Lower bounds from smaller clusters, for a negative biexciton with hole masses 1.5 and 1 and electron mass 5 in a plane

Five point charges move in a continuous plane, with H = Σ pᵢ²/2mᵢ + Σᵢ<ⱼ qᵢqⱼ/rᵢⱼ and ħ = 1. Particles 1 to 5 have charges −1, −1, −1, +1, +1 and masses 5, 5, 5, 1.5, 1. E is the bottom of the spectrum, at zero total momentum. No exclusion principle is imposed, as if identical particles were bosons or all had different internal states. Labels such as 14 name groups of particles. Bound E by splitting H.

Bounds are rounded outwards (lower ones down, upper ones up). Gaps, and percentages of them, come from the printed numbers.

If H is split into pieces, E is at least the sum of their ground energies. An attraction −g/r with kinetic energy νk²/2, where the momentum k is conjugate to the separation, has the ground energy −2g²/ν. An isolated pair has ν = 1/mᵢ + 1/mⱼ:
attracting pairs | g | ν | energy alone
14, 24, 34 | 1 | 13/15 | −30/13
15, 25, 35 | 1 | 1.2 | −5/3

Drop the repulsions (12, 13, 23, 45) and divide each particle's kinetic energy equally among its attractions. Rounded down, the pairs get ν₁₄ = ν₂₄ = ν₃₄ = 0.3222; ν₁₅ = ν₂₅ = ν₃₅ = 13/30, so E ≥ −2[3 × 1/0.3222 + 3 × 1/(13/30)] ≥ −32.469. Better, particle 1 gives 0.78 to 14 and 0.22 to 15; 2 gives 0.78 to 24 and 0.22 to 25; 3 gives 0.78 to 34 and 0.22 to 35; 4 gives 1/3 to 14, 1/3 to 24 and 1/3 to 34; 5 gives 1/3 to 15, 1/3 to 25 and 1/3 to 35. Then ν₁₄ = ν₂₄ = ν₃₄ = 0.3782; ν₁₅ = ν₂₅ = ν₃₅ = 0.3773, and E ≥ −2[3 × 1/0.3782 + 3 × 1/0.3773] ≥ −31.768.

At zero total momentum p₁ can be eliminated, and any combination Σcₙpₙ with cⱼ − cᵢ = 1 (and c₁ = 0) is conjugate to the separation of i and j. A semidefinite program picks
k₁₄ = 0.48p₂ + 0.48p₃ + p₄ + 0.35p₅, ν₁₄ = 0.525
k₁₅ = 0.36p₂ + 0.36p₃ + 0.26p₄ + p₅, ν₁₅ = 0.608
k₂₄ = −0.48p₂ + 0.52p₄ − 0.13p₅, ν₂₄ = 0.525
k₂₅ = −0.36p₂ − 0.1p₄ + 0.64p₅, ν₂₅ = 0.608
k₃₄ = −0.48p₃ + 0.52p₄ − 0.13p₅, ν₃₄ = 0.525
k₃₅ = −0.36p₃ − 0.1p₄ + 0.64p₅, ν₃₅ = 0.608
To three decimals, Σνk² is 0.4p₂² + 0.4p₃² + 0.862p₄² + 1.188p₅² + 0.4p₂·p₃ + 0.4p₂·p₄ + 0.4p₂·p₅ + 0.4p₃·p₄ + 0.4p₃·p₅ + 0.386p₄·p₅, and twice the kinetic energy is 0.4p₂² + 0.4p₃² + 0.867p₄² + 1.2p₅² + 0.4p₂·p₃ + 0.4p₂·p₄ + 0.4p₂·p₅ + 0.4p₃·p₄ + 0.4p₃·p₅ + 0.4p₄·p₅. Unrounded, the latter minus the former is positive semidefinite. So E ≥ −2[3 × 1/0.525 + 3 × 1/0.608] ≥ −21.297.

A triple can also keep part of a repulsion. Each takes a positive part of the kinetic form, which fixes its three ν (rounded here, with their shares of the isolated values; the rest of each is spent in triples that lack that pair). Its energy is at least inf (hφ)/φ for its Hamiltonian h and any φ > 0 (Barta). Here log φ is a polynomial of 255 terms in compactified distances, and Bernstein expansions verify the infimum. With optimized shares:
145 (and likewise 245, 345): potential −0.23/r₁₄ − 0.26/r₁₅ + (1/3)/r₄₅, with ν₁₄ = 0.1634 (19%), ν₁₅ = 0.2074 (17%), ν₄₅ = 0.0343 (2.1%). Its pair 15 alone would have −0.6519, and the triple is above −0.6613.
124 (and likewise 134, 234): potential −0.385/r₁₄ − 0.385/r₂₄ + 0.54/r₁₂, with ν₁₄ = 0.2796 (32%), ν₂₄ = 0.2796 (32%), ν₁₂ = 0.0231 (5.8%). Its pair 14 alone would have −1.060, and the triple is above −1.0756.
125 (and likewise 135, 235): potential −0.37/r₁₅ − 0.37/r₂₅ + 0.46/r₁₂, with ν₁₅ = 0.3520 (29%), ν₂₅ = 0.3520 (29%), ν₁₂ = 0.0177 (4.4%). Its pair 15 alone would have −0.7778, and the triple is above −0.8701.
So E ≥ −3 × 0.6613 − 3 × 1.0756 − 3 × 0.8701 ≥ −7.821.

From above, 300 correlated Gaussians give E ≤ −5.104, in ball arithmetic. Relative to that energy:
pieces | E ≥ | gap | seconds
pairs, equal shares | −32.469 | 536% | –
pairs, tuned shares | −31.768 | 522% | –
pairs, mixed momenta | −21.297 | 317% | 0.02
triples | −7.821 | 53% | 120
Thus −7.821 ≤ E ≤ −5.104, from the row for triples. Triples close 83% of the gap that pairs leave.

The rest is uncertified. The triples' own trial energies add up to −7.755, so up to about 2.4% of their gap comes from bounding them, and the rest from the splitting. With the repulsions dropped, the best triples would give about −20.0. In the Gaussian state the repulsion is 4.65 (12, 13, 23) and 1.83 (45), or 40% of the pairs' gap of 16.193. Each triple's mean in that state exceeds its bound. The last column is the loss, relative to |E|, of the best splitting without that triple and its copies.
triple | mean | excess, over all copies | loss without it
145 (×3) | −0.3425 | 0.9564 | 28%
124 (×3) | −0.7763 | 0.8979 | 81%
125 (×3) | −0.5828 | 0.8619 | 63%

The relaxations' optimal ⟨1/r⟩, beside the Gaussian state's:
pairs | coupling | pairs' optimum | triples' optimum | Gaussians
12, 13, 23 | +1 | dropped | 1.4 | 1.55
14, 24, 34 | −1 | 7.62 | 3.7 | 3.04
15, 25, 35 | −1 | 6.58 | 3.2 | 2.53
45 | +1 | dropped | 1.2 | 1.83